Testing six moments of three qubits

X, Y, Z are Pauli matrices. Does any state have these means?
  (a) ⟨X₂⟩ = −0.9, ⟨X₃⟩ = 0.2, ⟨Y₁Y₃⟩ = −0.4, ⟨Z₁Z₂⟩ = 0.2, ⟨X₁Y₂Y₃⟩ = 0.4, ⟨X₁Z₂Z₃⟩ = −0.4
  (b) ⟨X₂⟩ = −0.3, ⟨X₃⟩ = 0.4, ⟨Y₁Y₃⟩ = −0.9, ⟨Z₁Z₂⟩ = 0.4, ⟨X₁Y₂Y₃⟩ = 0.1, ⟨X₁Z₂Z₃⟩ = −0.9
  (c) ⟨X₂⟩ = 0.9, ⟨X₃⟩ = −0.1, ⟨Y₁Y₃⟩ = −0.3, ⟨Z₁Z₂⟩ = 0.2, ⟨X₁Y₂Y₃⟩ = −0.5, ⟨X₁Z₂Z₃⟩ = 0.1
  (d) ⟨X₂⟩ = −0.5, ⟨X₃⟩ = 0.6, ⟨Y₁Y₃⟩ = 0.2, ⟨Z₁Z₂⟩ = −0.1, ⟨X₁Y₂Y₃⟩ = 0.5, ⟨X₁Z₂Z₃⟩ = 0.8

(a) For A = x₁·Z₁X₃ + x₂·Z₂X₃ + x₃·iY₂X₃ + x₄·X₁Z₃ + x₅·iX₁Y₃ with real x, every state has ⟨A†A⟩ = xᵀMx ≥ 0. Here Mᵢⱼ is the real part of ⟨Oᵢ†Oⱼ⟩, for the operators O in A:
  M₁₁ = 1; M₁₂ = ⟨Z₁Z₂⟩; M₁₃ = 0; M₁₄ = ⟨Y₁Y₃⟩; M₁₅ = 0
  M₂₂ = 1; M₂₃ = ⟨X₂⟩; M₂₄ = 0; M₂₅ = −⟨X₁Z₂Z₃⟩
  M₃₃ = 1; M₃₄ = −⟨X₁Y₂Y₃⟩; M₃₅ = 0
  M₄₄ = 1; M₄₅ = ⟨X₃⟩
  M₅₅ = 1
With the given numbers, M = [[1, 0.2, 0, −0.4, 0], [0.2, 1, −0.9, 0, 0.4], [0, −0.9, 1, −0.4, 0], [−0.4, 0, −0.4, 1, 0.2], [0, 0.4, 0, 0.2, 1]]. No principal 2 × 2 minor is negative. Completing squares,
  10xᵀMx = (2/5)(5x₁ + x₂ − 2x₄)² + (2/5)(2x₂ + x₄ + 5x₅)² + 2(−x₃ + 2x₄)² + (1/8)(8x₂ − 9x₃)² − (17/8)x₃².

The squared forms are independent, so a negative coefficient makes xᵀMx negative for some x, and no state has these means. For example, A = 2Z₂X₃ + 2iY₂X₃ + X₁Z₃ − iX₁Y₃ demands 10 + 8⟨X₂⟩ + 4⟨X₁Z₂Z₃⟩ − 4⟨X₁Y₂Y₃⟩ − 2⟨X₃⟩ ≥ 0, but 10 + 8·(−0.9) + 4·(−0.4) − 4·0.4 − 2·0.2 = −0.8.

(b) With the given numbers, M = [[1, 0.4, 0, −0.9, 0], [0.4, 1, −0.3, 0, 0.9], [0, −0.3, 1, −0.1, 0], [−0.9, 0, −0.1, 1, 0.4], [0, 0.9, 0, 0.4, 1]]. Completing squares,
  10xᵀMx = (1/10)(10x₁ + 4x₂ − 9x₄)² + (1/10)(−3x₂ + 10x₃ − x₄)² + (1/10)(9x₂ + 4x₄ + 10x₅)² + (1/20)(−3x₂ + 2x₄)² − (21/20)x₂².

No state has these means: A = 2Z₂X₃ + iY₂X₃ + X₁Z₃ − 2iX₁Y₃ demands 10 + 4⟨X₂⟩ + 8⟨X₁Z₂Z₃⟩ − 2⟨X₁Y₂Y₃⟩ − 4⟨X₃⟩ ≥ 0, but 10 + 4·(−0.3) + 8·(−0.9) − 2·0.1 − 4·0.4 = −0.2.

(c) With the given numbers, M = [[1, 0.2, 0, −0.3, 0], [0.2, 1, 0.9, 0, −0.1], [0, 0.9, 1, 0.5, 0], [−0.3, 0, 0.5, 1, −0.1], [0, −0.1, 0, −0.1, 1]]. Completing squares,
  10xᵀMx = (1/10)(10x₁ + 2x₂ − 3x₄)² + (1/10)(9x₂ + 10x₃ + 5x₄)² + (1/10)(−x₂ − x₄ + 10x₅)² + (1/35)(7x₂ − 20x₄)² − (69/14)x₄².

No state has these means: A = 2Z₂X₃ − 2iY₂X₃ + X₁Z₃ demands 9 − 8⟨X₂⟩ + 4⟨X₁Y₂Y₃⟩ ≥ 0, but 9 − 8·0.9 + 4·(−0.5) = −0.2.

(d) With the given numbers, M = [[1, −0.1, 0, 0.2, 0], [−0.1, 1, −0.5, 0, −0.8], [0, −0.5, 1, −0.5, 0], [0.2, 0, −0.5, 1, 0.6], [0, −0.8, 0, 0.6, 1]]. Completing squares,
  10xᵀMx = (5/2)(−x₂ + 2x₃ − x₄)² + (2/5)(−4x₂ + 3x₄ + 5x₅)² + (1/10)(10x₁ − x₂ + 2x₄)² + (1/4)(2x₂ + 5x₄)² − (11/4)x₄².

No state has these means: A = Z₁X₃ + 3Z₂X₃ + iY₂X₃ − 2X₁Z₃ + 4iX₁Y₃ demands 31 + 6⟨Z₁Z₂⟩ − 4⟨Y₁Y₃⟩ + 6⟨X₂⟩ − 24⟨X₁Z₂Z₃⟩ + 4⟨X₁Y₂Y₃⟩ − 16⟨X₃⟩ ≥ 0, but 31 + 6·(−0.1) − 4·0.2 + 6·(−0.5) − 24·0.8 + 4·0.5 − 16·0.6 = −0.2.